Is there a gap in a qubit chain with the moves 0010 ↔ 0100 and 0101 ↔ 1001?

Each site of an infinite chain has the states |0⟩, |1⟩, and H = Σhᵢ, where hᵢ acts on 4 consecutive sites as 2P₁ + 2P₂ + P₃, with orthogonal projectors on
P₁: |0010⟩ − 2|0100⟩
P₂: 3|0101⟩ + 2|1001⟩
P₃: the span of |0001⟩, |0011⟩
Bound Δ, the infimum of the positive spectrum over all finite defects and domain walls between zero-energy states.

All bounds are rounded outwards (lower ones down, upper ones up). The percentage width comes from the printed bounds, as does the percentage after “at least”, which is rounded down.

The moves conserve the count N(1). Up to period 3, the repeating patterns on which no term acts are 0, 1 and 011.

Upper bounds. H maps a finite defect in such patterns only to other shapes and positions of it, and any positive level among these is at least Δ (z is the Bloch phase per step, tried at ±1). A search of hundreds of defects for low levels gave these examples:
- …000 11010 111… and …000 11100 111… form a closed class, which stays in place. On it 13H = [[44,12], [12,47]]. Here the lowest level is (91 − 3√65)/26 ≤ 2.570.
- …000 1 000… only hops, in steps of 1. On it 5H = 15 − 4z − 4z⁻¹. At z = 1 this is 7/5.
- …111 00 111… and …111 010 111… form a closed class, which stays in place. On it 13H = [[21,12], [12,18]]. Here the lowest level is (39 − 3√65)/26 ≤ 0.569740.

On 5 sites, h₁+h₂ splits the strings on which it acts into connected classes:
00001 (and 3 more with this spectrum): 1
00010 00100 01000: [[7,−4,0], [−4,10,−4], [0,−4,8]]/5, characteristic polynomial 25x³ − 125x² + 174x − 64, eigenvalues 0.585, 1.50, 2.91
00011: 2
00101 01001: [[116,8], [8,144]]/65, characteristic polynomial 65x² − 260x + 256, eigenvalues (130 − 2√65)/65, (130 + 2√65)/65
01010 10010 10100: [[90,60,0], [60,66,−52], [0,−52,104]]/65, characteristic polynomial x(65x² − 260x + 244), eigenvalues 0, (130 − 4√65)/65, (130 + 4√65)/65
01011 10011: [[18,12], [12,21]]/13, characteristic polynomial 13x² − 39x + 18, eigenvalues (39 − 3√65)/26, (39 + 3√65)/26
10101 11001: [[18,12], [12,8]]/13, eigenvalues 0, 2

On 7 sites, h₁+h₂+h₃+h₄ has these lowest classes:
0000001 (and 11 more with this spectrum): 1
0000010 0000100 0001000 0010000 0100000: [[7,−4,0,0,0], [−4,15,−4,0,0], [0,−4,15,−4,0], [0,0,−4,10,−4], [0,0,0,−4,8]]/5, characteristic polynomial 625x⁵ − 6875x⁴ + 27925x³ − 51825x² + 43566x − 13376, eigenvalues 0.803, 1.05, 2.10, 2.95, …
the 10 strings connected to 0001010: eigenvalues 0.805, 1.18, 1.83, 2.12, …
0010101 0011001 0100101 0101001 1000101 1001001 1010001: [[206,60,8,0,0,0,0], [60,105,0,0,0,0,0], [8,0,260,8,0,0,0], [0,0,8,234,0,60,0], [0,0,0,0,181,8,0], [0,0,0,60,8,210,−52], [0,0,0,0,0,−52,169]]/65, eigenvalues 1.18, 1.86, 2.78, 3.06, …
the 9 strings connected to 0101010: eigenvalues 0.179, 0.654, 1.50, 1.62, …
0101011 0110011 1001011 1010011: [[180,60,60,0], [60,105,0,0], [60,0,156,8], [0,0,8,209]]/65, eigenvalues 0.934, 2.06, 3.22, 3.79
0101100 1001100 (and 6 more with this spectrum): [[18,12], [12,21]]/13, characteristic polynomial 13x² − 39x + 18, eigenvalues (39 − 3√65)/26, (39 + 3√65)/26
1010101 1011001 1100101 1101001: [[180,60,60,0], [60,40,0,0], [60,0,156,8], [0,0,8,144]]/65, eigenvalues 0.220, 1.84, 2.24, 3.70

A short certificate, checked exactly, is M = 0.27{h₁,h₂} + 0.23{h₂,h₃} + 0.4{h₃,h₄} + 0.1{h₄,h₅} + 0.8{h₁,h₃} + 0.1{h₂,h₄} + 0.1{h₃,h₅} + 0.8{h₁,h₄} + 0.2{h₂,h₅} + {h₁,h₅} + ΣᵢΣ_P aᵢ(P) g(P) Pᵢ ≥ 0, where h = Σg(P) P:
projector | g | a₁, a₂, a₃, a₄, a₅ | g − Σa
P₁ | 2 | 0.2, 0.35, 0.47, 0.42, 0.06 | 0.5
P₂ | 2 | 0.4, 0.3, 0.55, 0.17, 0.08 | 0.5
P₃ | 1 | 0.01, 0.15, 0.12, 0.18, 0.04 | 0.5
The anticommutators have total weight 1 at each distance up to 4, as in H², and farther terms commute and have products ≥ 0. So the translates of M add up to at most H² − 0.5H, and Δ ≥ 0.5.

Lower bounds. Let εₘ be the least nonzero level of m consecutive terms with open ends. Terms more than 3 apart commute, so their products are ≥ 0, and ‖h‖ ≤ 2. Squaring the block and adding its translates, as Knabe did, then gives Δ ≥ (mεₘ − 3² × 2)/(m − 3), which no length below makes positive. More flexibly, a semidefinite program makes Σᵢⱼhᵢhⱼ/(m − |i − j|) − γΣhᵢ/m + Y⊗1 − 1⊗Y ≥ 0 on the block, where Y acts on the excited states of m − 1 terms, within each class of strings that they connect. Over all translates Y cancels and only distant products are missing, so H² ≥ γH and Δ ≥ γ.
m | largest matrix | εₘ ≥ | in the class of | unknowns in Y | γ | seconds
4 | 10 | 0.1787 | 0101010 | 74 | fails (≈ −1.0) | 0.07
5 | 19 | 0.1787 | 10101010 | 234 | 0.569739 | 0.5
6 | 34 | 0.1787 | 110101010 | – | not run | 0.06
7 | 62 | 0.1787 | 0110101010 | – | not run | 0.1
8 | 117 | 0.1787 | 01110101010 | – | not run | 0.2
9 | 207 | 0.1787 | 011110101010 | – | not run | 0.3

What mattered at m = 5. Each version of that inequality is limited by a worst block state (uncertified), whose products at distance 0, 1, … add up to about the best γ, in units of its energy. With Y = 0 it has ≈0, 48, 4, 47, 1% of its energy on successive terms, whereas Y forces equal shares.
version | % of its energy in the leading parts of h | products by distance | γ
Y = 0 | P₂: 95, P₁: 5 | 2.000, −0.290, −2.637, ≈0, ≈0 | none
no products beyond distance 3 | P₃: 77, P₂: 23 | 1.231, −0.662, ≈0, ≈0 | 0.569739
full | P₃: 77, P₂: 23 | 1.231, −0.662, ≈0, ≈0, ≈0 | 0.569739

So 0.569739 ≤ Δ ≤ 0.569740, a width of under 0.001% of the upper bound. The level ε₉ ≤ 0.1788, with ≈0, ≈0, ≈0, ≈0, ≈0, 46, 6, 46, 2% of its energy on successive terms (averaged over its degenerate states), lies at least 68% below Δ: the ends put it inside the bulk gap.